A moment bootstrap for the Hubbard model with exchange on a two-dimensional net with 10-rings and four sites per cell at n = 1/2

Spin-½ electrons move on an infinite two-dimensional lattice with sites A, B, C and D in each cell. Each cell's bonds, with the far end's cell offset in brackets, are of three types:
  α: A–C, B–D
  β: A–D
  γ: B–C(1,0), B–C(0,1)
Coordination numbers are 2 for A and D, and 3 for B and C.

  H = Σ_bonds [−t T_ij + J S_i·S_j] + Σ_sites U d_i,

with T_ij = Σ_σ (c†_iσ c_jσ + h.c.), n_i = n_i↑ + n_i↓, d_i = n_i↑ n_i↓ and S_i the spin at i. Here t = 1, J = 2 and U = 8. There are n = 1/2 electrons per site, or 2 per cell, and e is the ground-state energy per site. Which families of operators raise the lower bound on e most?

Bounds on e are rounded outwards (lower ones down, upper ones up). Gaps and percentages come from the rounded bounds.

For any operators O_a, the matrix ⟨O_a† O_b⟩ is positive semidefinite. The expectation values (moments) of a ground state averaged over the symmetries of H obey this. So the least energy of all symmetric moments that do, and that have the given density, is a lower bound, which a sum of squares certifies. Sites are named by position, so B10 is site B of cell (1,0). The equations of motion
  [c↑(A00), H] = 8 n↓(A00) c↑(A00) − [c↑(C00) + c↑(D00)] + ([S(C00) + S(D00)]·σ c(A00))↑,
  [c↑(B00), H] = 8 n↓(B00) c↑(B00) − [c↑(D00) + c↑(C01) + c↑(C10)] + ([S(D00) + S(C01) + S(C10)]·σ c(B00))↑
suggest which O to try, with σ the Pauli matrices.

Positive density matrices on single bonds, kept throughout, give e ≥ −1.4215. At that optimum the amplitudes g = ⟨c†_i↑ c_j↑⟩ around site B have Σg² = 0.191² + 2 × 0.213² ≈ 0.127, within Pauli's limit ⟨n↑⟩(1 − ⟨n↑⟩) = 0.310 × 0.690 ≈ 0.214. Operators are taken from windows: those of radius 0 to 4, counted in bonds, around the site A00 hold 1, 3, 6, 12 and 22 sites. Taking as O every c_i and c†_i in the largest window gains nothing at this precision. That optimum has Σg² = 0.191² + 2 × 0.213² ≈ 0.127. The site is empty, spin up, spin down or doubly occupied with probabilities 0.421, 0.2685, 0.2685 and 0.042, for which Cauchy–Schwarz allows 0.2685(√0.421 + √0.042)² ≈ 0.196. Adding b_iσ = (2n_i,−σ − 1)c_iσ gives −1.3110. With windows of radius 0, 1, 2, 3 and 4 this bound is −1.4215, −1.4215, −1.3821, −1.3193 and −1.3110.

Upper bounds come from trial states. Uncorrelated sites, filled at random so as to minimize just the on-site terms, have energy 0. A Hartree–Fock state (local spins up to 0.24, hardly any net spin) gives e ≤ −0.7708. Separate strips holding 14/15 of the bonds, in matrix-product states of bond dimension 120, give e ≤ −0.9662. A gap is the distance from a lower bound to −0.9662, relative to the energy 0.9662 gained over the uncorrelated sites.

Each round now tries every remaining family and keeps the best. One-site operators fill the window of radius 3, and the others that of radius 2, which has 5 bonds. Here a pair i, j is a bond; a triple i, j, k is any three connected sites; l is two bonds from i; ñ_i = n_i − 1. Adjoints and all spin components are included. The 3-site ρ is the density matrix of the sites A00 B00 D00, B00 D00 C01 and B00 C01 C10. A ground state also has ⟨[H, O]⟩ = 0, which is tried for number-conserving O of low degree whose equation needs no new moments. Trials above a size limit were skipped. Each entry is the rise of the rounded lower bound, in percent of the distance 0.3448 from −1.3110 to the upper bound, and 0 stands for anything under 0.05.
family | new moments at first | round 1 | round 2 | round 3 | round 4 | round 5
{n_i, n_i², S_i, c†_i c_j} | 177 | 18.2 | 0 | 0.1 | 0.1 | 0
{c_i c_i, c_i c_j} | 53 | 0 | 0 | 0 | 0.2 | 0
ñ_i c_j | 167 | 12.8 | 3.8 | 3.0 | not tried | not tried
S_i c_j | 178 | 53.5 | kept | kept | kept | kept
c†_i c_j c_j | 165 | 3.9 | 2.3 | 2.2 | not tried | not tried
S_i S_j | 15 | 6.8 | 0 | 0 | 0 | 0
ñ_i ñ_j | 9 | 0 | 0 | 0 | 0 | 0
c†_i c_j c_k | 656 | 7.5 | 8.0 | 5.7 | kept | kept
c_i c_j c_k | 61 | 0 | 0 | 0 | 0.8 | 0
c_i c_l | 18 | 0 | 0 | 0 | 0 | 0
S_i c_l | 210 | 0.9 | 8.7 | kept | kept | kept
3-site ρ | 195 | 32.2 | 7.2 | 4.3 | 1.7 | kept
⟨[H, O]⟩ = 0 | 0 | no equations | 0.8 | 0.5 | 0.6 | 0.6
Once S_i c_j is in, the gain from S_i c_l grows from 0.9% to 8.7%. Once c†_i c_j c_k is in, the gain from c_i c_j c_k grows from 0% to 0.8%. Most of what 3-site ρ offered in round 1 is also supplied by S_i c_j. Most of what {n_i, n_i², S_i, c†_i c_j} offered in round 1 is also supplied by S_i c_j.

In the ladder each row adds to those above it. The last columns are some uncertified means at one optimum. Sums and limits use their unrounded values.
added | moments | largest matrix | seconds for this solve alone | lower bound | gap | d_i on B and C | S_i·S_j on α | S_i·S_j on β | T_ij on γ | S_i·S_j on γ | Σg² | its Cauchy–Schwarz limit
bonds only | 30 | 4 | <0.1 | −1.4215 | 47% | 0.042 | −0.205 | −0.264 | 0.851 | −0.402 | 0.127 | 0.196
c_i | 75 | 22 | <0.1 | −1.4215 | 47% | 0.042 | −0.205 | −0.264 | 0.851 | −0.402 | 0.127 | 0.196
b_i | 191 | 44 | <0.1 | −1.3110 | 36% | 0.027 | −0.213 | −0.270 | 0.565 | −0.408 | 0.068 | 0.182
S_i c_j | 369 | 54 | 0.1 | −1.1265 | 17% | 0.010 | −0.125 | −0.075 | 0.697 | −0.166 | 0.090 | 0.160
S_i c_l | 605 | 64 | 0.3 | −1.0965 | 13% | 0.011 | −0.120 | −0.060 | 0.674 | −0.152 | 0.088 | 0.161
c†_i c_j c_k | 1397 | 94 | 3 | −1.0767 | 11% | 0.012 | −0.114 | −0.064 | 0.667 | −0.149 | 0.087 | 0.163
3-site ρ | 1482 | 94 | 3 | −1.0707 | 11% | 0.012 | −0.111 | −0.061 | 0.667 | −0.146 | 0.087 | 0.163
⟨[H, O]⟩ = 0 | 1482 | 94 | 3 | −1.0688 | 11% | 0.014 | −0.111 | −0.058 | 0.689 | −0.148 | 0.090 | 0.166
all the others at once | 2162 | 114 | 7 | −1.0626 | 10% | 0.014 | −0.113 | −0.057 | 0.683 | −0.141 | 0.089 | 0.166
A spin with three neighbours has Σ_j S_i·S_j ≥ −1.25. In the row 'b_i', site B holds a spin with probability 0.549, which allows −0.686, yet the sum is −1.029. The later rows respect this to 0.01 at that site.

From the bound −1.0688 after round 5, leaving out c_i costs 0.1307; S_i c_j costs 0.0527; b_i costs 0.0293; S_i c_l costs 0.0102; c†_i c_j c_k costs 0.0100; 3-site ρ costs 0.0059; ⟨[H, O]⟩ = 0 costs 0.0019.

The gap 0.0964 of the best bound splits among the terms of H by the difference of their uncertified means:
term | coefficient per site | mean in the bound | in the best trial state | part of the gap
d_i on A and D | 4 | 0.0053 | 0.0066 | 0.0052
d_i on B and C | 4 | 0.0140 | 0.0113 | −0.0108
T_ij on α bonds | −0.5 | 0.7041 | 0.7060 | −0.0010
S_i·S_j on α bonds | 1 | −0.1129 | −0.0971 | 0.0158
T_ij on β bonds | −0.25 | 0.6587 | 0.6929 | −0.0086
S_i·S_j on β bonds | 0.5 | −0.0570 | −0.0906 | −0.0168
T_ij on γ bonds | −0.5 | 0.6827 | 0.5598 | 0.0615
S_i·S_j on γ bonds | 1 | −0.1405 | −0.0894 | 0.0511

Result: −1.0626 ≤ e ≤ −0.9662, a gap of 10%. The best mean-field energy found, −0.7708, is too high by 0.1954 to 0.2918.